The order of the low levels of NeO¹⁶⁺ at R = 0.8 bohr

Two electrons move in the continuum around fixed nuclei: Ne and O are a distance R apart, where R = 0.8. In atomic units Ĥ = h₁ + h₂ + 1/r₁₂, with h = −∇²/2 − 10/r_Ne − 8/r_O. Energies omit the nuclear repulsion, 80/0.8 = 100. The point group is C∞v, of whose rotations about the z axis only multiples of 45° are used to sort the states. Levels are numbered 1¹Σ⁺, 2¹Σ⁺, … in each sector. How much of their order can be proved?

Bounds are rounded outwards (lower ones down, upper ones up). Gaps come from the printed numbers.

The states of h below −10.3 are counted by the eigenvalues above 1 of its Birman–Schwinger kernel. Expanding that in 1300 Sturmians, with a bound on the rest, shows that eigenvalue number 19 is at most 0.978, so there are only 18: 8×σ + 4×π + δ. Gaussian orbitals |i⟩ approximate those, and 2×π + 4×σ more allow for correlation. Bounds on their residuals prove h ≥ Σ eᵢ|i⟩⟨i| − 10.3(1 − P), where P projects on all 26. These are the main ones used below, with their radius about the centre of charge, their mean inverse distance from each kind of centre (which shows where they sit) and their e:

orbital | √⟨r²⟩ | ⟨1/r_Ne⟩ | ⟨1/r_O⟩ | e
1σ | 0.390 | 9.99 | 1.26 | −60.119
2σ | 0.479 | 1.30 | 7.93 | −44.659
3σ | 0.432 | 2.65 | 2.37 | −25.005
1π | 0.563 | 2.35 | 1.50 | −22.564
4σ | 0.77 | 2.62 | 0.98 | −19.878
2π | 0.69 | 1.64 | 2.02 | −17.853

Without repulsion a configuration has its bare energy, the sum of its e. A state with an electron outside P is only known to lie above −60.119 − 10.3 = −70.419, a ceiling on every bound from these orbitals. Bazley's projection restores part of the repulsion: by Cauchy–Schwarz, 1/r₁₂ is at least the operator that is (Q r₁₂ Q)⁻¹ on a set Q of configurations and 0 elsewhere, so that replacement lowers every level. Here Q holds all 676 products, and the true Ĥ in the same space gives upper bounds (10 s). Each gap is relative to the level's distance below the one-electron ion at −60.039.

level | leading configuration (uncertified) | its bare energy | lower | upper | gap
1¹Σ⁺ | (1σ)² over 99% | −60.119 − 60.119 = −120.238 | −114.831 | −113.984 | 1.6%
1³Σ⁺ | 1σ 2σ over 99% | −60.119 − 44.659 = −104.778 | −103.491 | −103.386 | 0.24%
2¹Σ⁺ | 1σ 2σ over 99% | −60.119 − 44.659 = −104.778 | −103.477 | −103.368 | 0.25%
3¹Σ⁺ | (2σ)² over 99% | −44.659 − 44.659 = −89.318 | −84.988 | −84.474 | 2.1%
2³Σ⁺ | 1σ 3σ over 99% | −60.119 − 25.005 = −85.124 | −83.030 | −82.885 | 0.63%
4¹Σ⁺ | 1σ 3σ 99% | −60.119 − 25.005 = −85.124 | −82.743 | −82.474 | 1.2%
1³Π | 1σ 1π 98% | −60.119 − 22.564 = −82.683 | −80.682 | −80.538 | 0.70%
1¹Π | 1σ 1π 97% | −60.119 − 22.564 = −82.683 | −80.537 | −80.331 | 1.0%
3³Σ⁺ | 1σ 4σ 98% | −60.119 − 19.878 = −79.997 | −77.986 | −77.847 | 0.78%
5¹Σ⁺ | 1σ 4σ 96% | −60.119 − 19.878 = −79.997 | −77.743 | −77.496 | 1.4%
2³Π | 1σ 2π 98% | −60.119 − 17.853 = −77.972 | −76.481 | −76.309 | 1.1%
2¹Π | 1σ 2π 96% | −60.119 − 17.853 = −77.972 | −76.387 | −76.153 | 1.5%

The same calculation puts every other level at −75.866 or above, so exactly 5·1 + 2·2 + 3·3 + 2·6 = 30 states lie lower, counting each level's spin and spatial degeneracy. The proved order is 1¹Σ⁺ < {1³Σ⁺, 2¹Σ⁺} < 3¹Σ⁺ < 2³Σ⁺ < 4¹Σ⁺ < 1³Π < 1¹Π < 3³Σ⁺ < 5¹Σ⁺ < {2³Π, 2¹Π}, with overlapping enclosures in braces.

Separate Temple–Lehmann bounds with correlated Gaussians narrow 1¹Σ⁺ to [−114.006764, −114.006680], 1³Σ⁺ to [−103.390167, −103.389833], 2¹Σ⁺ to [−103.37285, −103.37248] and 1³Π to [−80.55327, −80.54769]. That sharpens the order to 1¹Σ⁺ < 1³Σ⁺ < 2¹Σ⁺ < 3¹Σ⁺ < 2³Σ⁺ < 4¹Σ⁺ < 1³Π < 1¹Π < 3³Σ⁺ < 5¹Σ⁺ < {2³Π, 2¹Π}.

Where one configuration makes up at least half of both a triplet and a singlet of the same symmetry, the best of these enclosures test Hund's rule. The means are those of the pure configuration in each spin:

configuration | levels | ⟨r₁₂⟩ | ⟨1/r₁₂⟩ | singlet − triplet | lower level
1σ 2σ | 1³Σ⁺, 2¹Σ⁺ | 0.809, 0.807 | 1.29, 1.31 | [0.016983, 0.017687] | triplet
1σ 3σ | 2³Σ⁺, 4¹Σ⁺ | 0.548, 0.525 | 2.19, 2.64 | [0.142, 0.556] | triplet
1σ 1π | 1³Π, 1¹Π | 0.567, 0.544 | 2.15, 2.44 | [0.01069, 0.22227] | triplet
1σ 4σ | 3³Σ⁺, 5¹Σ⁺ | 0.569, 0.552 | 2.11, 2.54 | [0.104, 0.490] | triplet
1σ 2π | 2³Π, 2¹Π | 0.806, 0.798 | 1.54, 1.68 | [−0.078, 0.328] | undecided